Effective mass along ∇x from the ground state's density, in a body-centred cubic lattice with space group Im3̄m

In the infinite continuum, H = −∇² + (∇²√ρ)/√ρ has ground state √ρ, where

ρ = 1 + 0.5 C₁
C₁ = cos 2x cos y cos z + cyclic

For small k along ∇x the lowest band is φ|k|². Bound φ = m/m*, which is also a mean-field condensate's superfluid fraction at this density. “+ cyclic” adds the two images, under x → y → z → x, of all the terms before it in its sum.

Bounds are rounded outwards (lower ones down, upper ones up). Percentages come from the printed numbers.

For periodic u, the state √ρ exp(iκ(x + u)) has energy κ²J, where J = ⟨ρ|∇(x + u)|²⟩ is a mean over the cell. The best u is exact to order κ², so φ = min J. Subdivision and a term-by-term estimate prove 0.24 ≤ ρ ≤ 2.5, so φ ≥ 0.24. By Cauchy–Schwarz, any conserved current also gives a lower bound. A uniform one gives φ ≥ 1/⟨1/ρ⟩ ≥ 0.89, and straight streamlines (Leggett) the mean of each line's harmonic mean, φ ≥ 0.90. At fixed x, ρ averages to 1, so no u(x) improves on φ ≤ 1.

Any u has a residual r = ∇·ρ∇(x + u), and correcting it would lower J by exactly ⟨r (−∇·ρ∇)⁻¹ r⟩. Replacing ρ there by its extremes puts the minimum between J − R/0.24 and J − R/2.5, where R = ⟨r (−∇²)⁻¹ r⟩. These 18 waves are needed, with −∇²f = tf:

wave | t | mean square
f₁ = sin 2x cos y cos z | 6 | 1/8
f₂ = sin x cos 2y cos z + sin x cos y cos 2z | 6 | 1/4
f₃ = sin x cos y + sin x cos z | 2 | 1/2
f₄ = sin 2x | 4 | 1/2
f₅ = sin 2x cos 2y + sin 2x cos 2z | 8 | 1/2
f₆ = sin 3x cos y + sin 3x cos z | 10 | 1/2
f₇ = sin x cos 3y + sin x cos 3z | 10 | 1/2
f₈ = sin 3x cos 2y cos z + sin 3x cos y cos 2z | 14 | 1/4
f₉ = sin 2x cos 3y cos z + sin 2x cos y cos 3z | 14 | 1/4
f₁₀ = sin x cos 3y cos 2z + sin x cos 2y cos 3z | 14 | 1/4
f₁₁ = sin 4x | 16 | 1/2
f₁₂ = sin 3x cos 3y + sin 3x cos 3z | 18 | 1/2
f₁₃ = sin 4x cos 2y + sin 4x cos 2z | 20 | 1/2
f₁₄ = sin 2x cos 4y + sin 2x cos 4z | 20 | 1/2
f₁₅ = sin 3x cos 3y cos 2z + sin 3x cos 2y cos 3z | 22 | 1/4
f₁₆ = sin 2x cos 3y cos 3z | 22 | 1/8
f₁₇ = sin 4x cos 2y cos 2z | 24 | 1/8
f₁₈ = sin 2x cos 4y cos 2z + sin 2x cos 2y cos 4z | 24 | 1/4

∇x·∇C₁ = −2 f₁ − f₂. So u = 0 has r = −f₁ − 0.5 f₂ and R = 1²×(1/8)/6 + 0.5²×(1/4)/6 ≈ 0.03125, giving 0.869 ≤ φ ≤ 0.988, which gains nothing from below. Next vary u in f₁ and f₂.

−∇·(C₁∇f₁) = (3/8) f₂ + (1/8) f₃ + (5/8) f₆ + (5/8) f₇ + (7/8) f₈ + (7/8) f₁₀ + f₁₁ + (9/8) f₁₂ + (5/4) f₁₃ + (11/8) f₁₅ + (3/2) f₁₇
−∇·(C₁∇f₂) = (3/4) f₁ − (3/8) f₂ − (1/8) f₃ + (1/2) f₄ + (1/2) f₅ + (5/8) f₆ − (5/8) f₇ + (7/8) f₈ + (7/4) f₉ − (7/8) f₁₀ + (9/8) f₁₂ + (5/4) f₁₄ + (11/8) f₁₅ + (11/4) f₁₆ + (3/2) f₁₈

With coefficients c₁ and c₂, J = 1 + 0.25 c₁ + 0.25 c₂ + 0.75 c₁² + 0.09375 c₁c₂ + 1.453125 c₂². Near its minimum, u = −0.16 f₁ − 0.08 f₂ has J ≈ 0.96970 and
r = −0.01 f₁ − 0.005 f₂ + 0.005 f₃ + 0.02 f₄ + 0.02 f₅ + 0.075 f₆ + 0.025 f₇ + 0.105 f₈ + 0.07 f₉ + 0.035 f₁₀ + 0.08 f₁₁ + 0.135 f₁₂ + 0.1 f₁₃ + 0.05 f₁₄ + 0.165 f₁₅ + 0.11 f₁₆ + 0.12 f₁₇ + 0.06 f₁₈.
Then R ≈ 0.00221 (its largest parts being 23% from f₁₂, 14% from f₁₅ and 13% from f₆), so 0.9604 ≤ φ ≤ 0.9689. The best u has the symmetry of ∇x·∇ρ, and all such waves up to a cutoff give:

symmetrized waves in u | J ≤ | φ ≥ | φ ≤ | width/(1 − φ) | time
4 with t ≤ 6 | 0.9697 | 0.9606 | 0.9688 | 25% | 1 ms
11 with t ≤ 14 | 0.9691 | 0.9632 | 0.9686 | 17% | 5 ms
26 with t ≤ 26 | 0.96764 | 0.96693 | 0.96757 | 2.0% | 1 ms
59 with t ≤ 50 | 0.967461 | 0.967389 | 0.967454 | 0.20% | 2 ms
137 with t ≤ 90 | 0.9674418 | 0.9674388 | 0.9674415 | 0.0083% | 7 ms
307 with t ≤ 162 | 0.96744083 | 0.96744075 | 0.96744083 | 0.00025% | 16 ms

So 1.03365494 ≤ m*/m ≤ 1.03365504. Second order in ρ − 1 gives 1 − 0.03125, which is provably too high, by about 4.0% of 1 − φ.

Changing the modulation gives:

ρ | second order | certified φ
1 + 0.25 C₁ | 0.9922 | [0.9921, 0.9922]
1 − 0.25 C₁ | 0.9922 | [0.9918, 0.9919]